Anticommutation bounds for the Kitaev model in a field on a 16-site fragment of the honeycomb lattice

With Pauli matrices X, Y, Z on 16 sites, H is the sum of
2XᵢXⱼ on i–j = 2–5, 3–6, 7–8, 9–12, 10–13, 11–14, 15–16
3YᵢYⱼ on i–j = 1–3, 5–7, 8–9
ZᵢZⱼ on i–j = 2–3, 4–5, 6–8, 9–10, 11–12, 14–15
−2Zᵢ on every site
Bound its lowest eigenvalue E₀.

Bounds, including those on the stars' eigenvalues, are rounded outwards (lower ones down, upper ones up). Percentages come from the printed bounds.

The 32 terms alone give E₀ ≥ −23×2 − 3×3 − 6×1 = −61. If strings P anticommute in pairs, (Σ cP)² = Σ c². Split H into such groups, and add up their minima:
  2X₂X₅ + 3Y₅Y₇ − 2Z₅ ≥ −√17
  2X₃X₆ + 3Y₁Y₃ − 2Z₃ ≥ −√17
  2X₇X₈ − 2Z₈ ≥ −√8
  2X₉X₁₂ + 3Y₈Y₉ − 2Z₉ ≥ −√17
  2X₁₀X₁₃ − 2Z₁₀ ≥ −√8
  2X₁₁X₁₄ − 2Z₁₁ ≥ −√8
  2X₁₅X₁₆ − 2Z₁₅ ≥ −√8
  the 15 terms left, one by one, ≥ −24
So E₀ ≥ −3×√17 − 4×√8 − 6×1 − 9×2 ≥ −47.684.

Halving some terms between two groups does better:
  X₂X₅ + 1.5Y₅Y₇ − 2Z₅ ≥ −√7.25
  X₂X₅ − 2Z₂ ≥ −√5
  X₃X₆ + 1.5Y₁Y₃ − 2Z₃ ≥ −√7.25
  X₃X₆ − 2Z₆ ≥ −√5
  X₇X₈ + 1.5Y₅Y₇ − 2Z₇ ≥ −√7.25
  X₇X₈ + 1.5Y₈Y₉ − 2Z₈ ≥ −√7.25
  X₉X₁₂ + 1.5Y₈Y₉ − 2Z₉ ≥ −√7.25
  X₉X₁₂ − 2Z₁₂ ≥ −√5
  X₁₀X₁₃ − 2Z₁₀ ≥ −√5
  X₁₀X₁₃ − 2Z₁₃ ≥ −√5
  X₁₁X₁₄ − 2Z₁₁ ≥ −√5
  X₁₁X₁₄ − 2Z₁₄ ≥ −√5
  X₁₅X₁₆ − 2Z₁₅ ≥ −√5
  X₁₅X₁₆ − 2Z₁₆ ≥ −√5
  1.5Y₁Y₃ − 2Z₁ ≥ −2.5
  the 7 terms left, one by one, ≥ −8
So E₀ ≥ −5×√7.25 − 9×√5 − 2.5 − 6×1 − 2 ≥ −44.088.

Or split H into stars, each with the field on a site and half of each of its bonds. Their lowest eigenvalues are at least −2.5 for {1,4}, −2.693 for {2,6,7,10,11,12,14,15}, −3.083 for {3,5,8,9} and −2.237 for {13,16}, so E₀ ≥ −43.35.

From above, take a stabilizer state with Z₁ = Z₃ = Z₄ = Z₆ = Z₇ = Z₁₀ = Z₁₁ = Z₁₂ = Z₁₃ = Z₁₄ = Z₁₅ = Z₁₆ = +1 and X₂X₅ = Y₈Y₉ = −1. Then Z₁₁Z₁₂ = Z₁₁·Z₁₂ = +1 (frustrated) and Z₁₄Z₁₅ = Z₁₄·Z₁₅ = +1 (frustrated). The other 16 terms average 0, as each anticommutes with one of these (X₃X₆ with Z₃, X₇X₈ with Z₇, X₉X₁₂ with Z₁₂, X₁₀X₁₃ with Z₁₀, X₁₁X₁₄ with Z₁₁, X₁₅X₁₆ with Z₁₅, Y₁Y₃ with Z₁, Y₅Y₇ with Z₇, …). So E₀ ≤ −3 − 13×2 + 2×1 = −27.

A Lanczos vector on 65,536 states certifies E₀ ≤ −33.95950. Relative to that upper bound, the groups are 30% off, the stars 28% and the stabilizer state 20%. A moment bound minimizes ⟨H⟩ requiring only ⟨O†O⟩ ≥ 0, for O in the span of 1 and:
  the 48 single Paulis (178 moments after symmetry): E₀ ≥ −38.111, 12% off
  the 32 terms, knowing only which anticommute (Lovász): E₀ ≥ −43.020, 27% off
  the terms, with their true products (470 moments, 0.1 s): E₀ ≥ −34.461, 1.5% off
  + all strings on a site or bond (1578 moments, 2 s): E₀ ≥ −33.979, 0.057% off
  + products of touching terms (2005 moments, 3 s): E₀ ≥ −33.9669, 0.022% off

Uncertified means of each type of term:
term | Lovász | last relaxation | a ground state
XX | −0.365 | −0.506 | −0.504
YY | −0.466 | −0.617 | −0.616
ZZ | −0.857 | 0.547 | 0.551
Z | 0.893 | 0.770 | 0.771